Checking a proposed bound for the transverse-field Ising model on a graph of five sites and six bonds

Each site has a spin ½ with Pauli matrices X, Y, Z, and a string is a product of these. A bound on the lowest eigenvalue E₀ is claimed by adding the numbered lines. Is the proof sound, and is the claim true?
  (a) H = −3Z₁Z₂ − 3Z₁Z₃ − Z₂Z₃ − 3Z₂Z₄ − 3Z₃Z₄ − 3Z₃Z₅ − X₁ − X₂ − X₃ − X₄ − 3X₅
    (1) −X₁ − 3Z₁Z₂ − 3Z₁Z₃ ≥ −√19, as these anticommute
    (2) −X₂ − 3Z₂Z₄ ≥ −√10, as these anticommute
    (3) −X₃ ≥ −1
    (4) −Z₂Z₃ ≥ −1
    (5) −X₄ − 3Z₃Z₄ ≥ −√10, as these anticommute
    (6) −3X₅ − 3Z₃Z₅ ≥ −3√2, as these anticommute
    Claim: E₀ ≥ −2 − 3√2 − 2√10 − √19
  (b) H = −Z₁Z₂ − Z₁Z₃ − Z₂Z₃ − Z₂Z₄ − Z₃Z₄ − Z₃Z₅ − 5X₁ − X₂ − 5X₃ − 5X₄ − X₅
    (1) −Z₁Z₂ ≥ −1
    (2) −X₂ − Z₂Z₃ ≥ −√2, as these anticommute
    (3) −5X₁ − 5X₃ − Z₁Z₃ ≥ −√51, as these anticommute
    (4) −5X₄ − Z₂Z₄ ≥ −√26, as these anticommute
    (5) −Z₃Z₄ ≥ −1
    (6) −X₅ − Z₃Z₅ ≥ −√2, as these anticommute
    Claim: E₀ ≥ −2 − 2√2 − √26 − √51
  (c) H = −Z₁Z₂ − Z₁Z₃ − Z₂Z₃ − 2Z₂Z₄ − 4Z₃Z₄ − 4Z₃Z₅ − 2X₁ − 2X₂ − X₃ − X₄ − 2X₅
    (1) −2X₁ − Z₁Z₂ ≥ −2, as when one string is ±1 the rest have mean 0
    (2) −2X₂ − 2Z₂Z₄ ≥ −2√2, as these anticommute
    (3) −X₃ − Z₁Z₃ ≥ −√2, as these anticommute
    (4) −Z₂Z₃ ≥ −1
    (5) −X₄ − 4Z₃Z₄ ≥ −4, as when one string is ±1 the rest have mean 0
    (6) −2X₅ − 4Z₃Z₅ ≥ −2√5, as these anticommute
    Claim: E₀ ≥ −7 − 3√2 − 2√5

Proved bounds are rounded outwards (lower ones down, upper ones up). Percentages come from the rounded numbers as printed.

(a) Line by line:
(1) Z₁Z₂ and Z₁Z₃ commute, and leave the cross term 2(−3Z₁Z₂)(−3Z₁Z₃) = 18Z₂Z₃. The square is 19 + 18Z₂Z₃, so the minimum is −√37, not −√19.
(2) (−X₂ − 3Z₂Z₄)² = 10, so the minimum is −√10.
(3) (−X₃)² = 1, so the minimum is −1.
(4) (−Z₂Z₃)² = 1, so the minimum is −1.
(5) (−X₄ − 3Z₃Z₄)² = 10, so the minimum is −√10.
(6) (−3X₅ − 3Z₃Z₅)² = 18, so the minimum is −3√2.
The left sides add up to H. With line (1) corrected, the argument proves only E₀ ≥ −√37 − √10 − 1 − 1 − √10 − 3√2 = −2 − 3√2 − 2√10 − √37 ≥ −18.6500, against the claimed −2 − 3√2 − 2√10 − √19 ≈ −16.9261.

For an upper bound, take these blocks side by side (unnormalized, with Z = 1 on ↑):
  |↓↓⟩ on sites 1 and 2, with ⟨X₁⟩ = ⟨X₂⟩ = 0, ⟨Z₁⟩ = ⟨Z₂⟩ = −1, ⟨Z₁Z₂⟩ = 1
  2|↓↓↑⟩ + 5|↓↓↓⟩ on sites 3, 4 and 5, with ⟨X₃⟩ = ⟨X₄⟩ = 0, ⟨Z₃⟩ = ⟨Z₄⟩ = −1, ⟨X₅⟩ = 20/29, ⟨Z₃Z₄⟩ = 1, ⟨Z₃Z₅⟩ = 21/29
A term's mean is the product of its parts' means in the blocks. This gives ⟨H⟩ = −3 − 3·(−1)·(−1) − (−1)·(−1) − 3·(−1)·(−1) − 3 − 3·(21/29) − 3·(20/29) = −500/29 ≤ −17.2413. That is below the claimed bound, so the claim is false.

Hence −18.6500 ≤ E₀ ≤ −17.2413, a gap of 8.2% of the trial energy's depth below the spectrum's mean (at 0). Numerically (uncertified) E₀ ≈ −17.5458, so the lower bound has 78% of the slack.

(b) Line by line:
(1) (−Z₁Z₂)² = 1, so the minimum is −1.
(2) (−X₂ − Z₂Z₃)² = 2, so the minimum is −√2.
(3) X₁ and X₃ commute, and leave the cross term 2(−5X₁)(−5X₃) = 50X₁X₃. The square is 51 + 50X₁X₃, so the minimum is −√101, not −√51.
(4) (−5X₄ − Z₂Z₄)² = 26, so the minimum is −√26.
(5) (−Z₃Z₄)² = 1, so the minimum is −1.
(6) (−X₅ − Z₃Z₅)² = 2, so the minimum is −√2.
The left sides add up to H. With line (3) corrected, the argument proves only E₀ ≥ −1 − √2 − √101 − √26 − 1 − √2 = −2 − 2√2 − √26 − √101 ≥ −19.9774, against the claimed −2 − 2√2 − √26 − √51 ≈ −17.0689.

For an upper bound, take these blocks side by side:
  |↑⟩ + |↓⟩ on site 1, with ⟨X₁⟩ = 1, ⟨Z₁⟩ = 0
  4|↑↑↑⟩ + 3|↑↑↓⟩ + 3|↑↓↑⟩ + 3|↑↓↓⟩ + 3|↓↑↑⟩ + 3|↓↑↓⟩ + 3|↓↓↑⟩ + 4|↓↓↓⟩ on sites 2, 3 and 4, with ⟨X₂⟩ = ⟨X₃⟩ = ⟨X₄⟩ = 42/43, ⟨Z₂⟩ = ⟨Z₃⟩ = 0, ⟨Z₂Z₃⟩ = ⟨Z₂Z₄⟩ = ⟨Z₃Z₄⟩ = 7/43
  |↑⟩ + |↓⟩ on site 5, with ⟨X₅⟩ = 1, ⟨Z₅⟩ = 0
This gives ⟨H⟩ = −7/43 − 7/43 − 7/43 − 5 − 42/43 − 5·(42/43) − 5·(42/43) − 1 = −741/43 ≤ −17.2325. That is below the claimed bound, so the claim is false.

Hence −19.9774 ≤ E₀ ≤ −17.2325, a gap of 16% of the trial energy's depth below the spectrum's mean (at 0). Numerically E₀ ≈ −17.5135, so the lower bound has 90% of the slack.

(c) Line by line:
(1) (−2X₁ − Z₁Z₂)² = 5, so the minimum is −√5, not −2. It is reached where no one string is ±1.
(2) (−2X₂ − 2Z₂Z₄)² = 8, so the minimum is −2√2.
(3) (−X₃ − Z₁Z₃)² = 2, so the minimum is −√2.
(4) (−Z₂Z₃)² = 1, so the minimum is −1.
(5) (−X₄ − 4Z₃Z₄)² = 17, so the minimum is −√17, not −4. It is reached where no one string is ±1.
(6) (−2X₅ − 4Z₃Z₅)² = 20, so the minimum is −2√5.
The left sides add up to H. With lines (1) and (5) corrected, the argument proves only E₀ ≥ −√5 − 2√2 − √2 − 1 − √17 − 2√5 = −1 − 3√2 − 3√5 − √17 ≥ −16.0740, against the claimed −7 − 3√2 − 2√5 ≈ −15.7148.

For an upper bound, take these blocks side by side:
  |↑↑⟩ + 3|↑↓⟩ + 2|↓↑⟩ + 7|↓↓⟩ on sites 1 and 2, with ⟨X₁⟩ = 46/63, ⟨Z₁⟩ = −43/63, ⟨X₂⟩ = 34/63, ⟨Z₂⟩ = −53/63, ⟨Z₁Z₂⟩ = 37/63
  |↓↑⟩ + 7|↓↓⟩ on sites 3 and 4, with ⟨X₃⟩ = 0, ⟨Z₃⟩ = −1, ⟨X₄⟩ = 7/25, ⟨Z₄⟩ = −24/25, ⟨Z₃Z₄⟩ = 24/25
  |↑⟩ + 4|↓⟩ on site 5, with ⟨X₅⟩ = 8/17, ⟨Z₅⟩ = −15/17
This gives ⟨H⟩ = −37/63 − (−43/63)·(−1) − (−53/63)·(−1) − 2·(−53/63)·(−24/25) − 4·(24/25) − 4·(−1)·(−15/17) − 2·(46/63) − 2·(34/63) − 7/25 − 2·(8/17) ≤ −14.8566. That does not contradict the claim.

On any set of mutually anticommuting strings P, Σ⟨P⟩² ≤ 1, because the operator Σ⟨P⟩P has the mean Σ⟨P⟩² and squares to that same number. These inequalities can be added with weights. The weighted sets
  2 × {Z₁Z₂, X₁}
  2 × {Z₁Z₃, X₁}
  2 × {Z₂Z₃, X₂}
  3 × {Z₂Z₄, X₂}
  3 × {Z₃Z₄, X₃}
  3 × {Z₃Z₄, X₄}
  6 × {Z₃Z₅, X₅}
add up to 2⟨Z₁Z₂⟩² + 2⟨Z₁Z₃⟩² + 2⟨Z₂Z₃⟩² + 3⟨Z₂Z₄⟩² + 6⟨Z₃Z₄⟩² + 6⟨Z₃Z₅⟩² + 4⟨X₁⟩² + 5⟨X₂⟩² + 3⟨X₃⟩² + 3⟨X₄⟩² + 6⟨X₅⟩² ≤ 21. By Cauchy–Schwarz, with each squared coupling divided by its coefficient in that sum,
  ⟨H⟩² ≤ 21·(1/2 + 1/2 + 1/2 + 4/3 + 16/6 + 16/6 + 4/4 + 4/5 + 1/3 + 1/3 + 4/6) = 2373/10,
so E₀ ≥ −15.4046. The claim is true, though its proof was not sound.

Hence −15.4046 ≤ E₀ ≤ −14.8566, a gap of 3.7% of the trial energy's depth below the spectrum's mean (at 0). Numerically E₀ ≈ −15.0060, so the lower bound has 73% of the slack.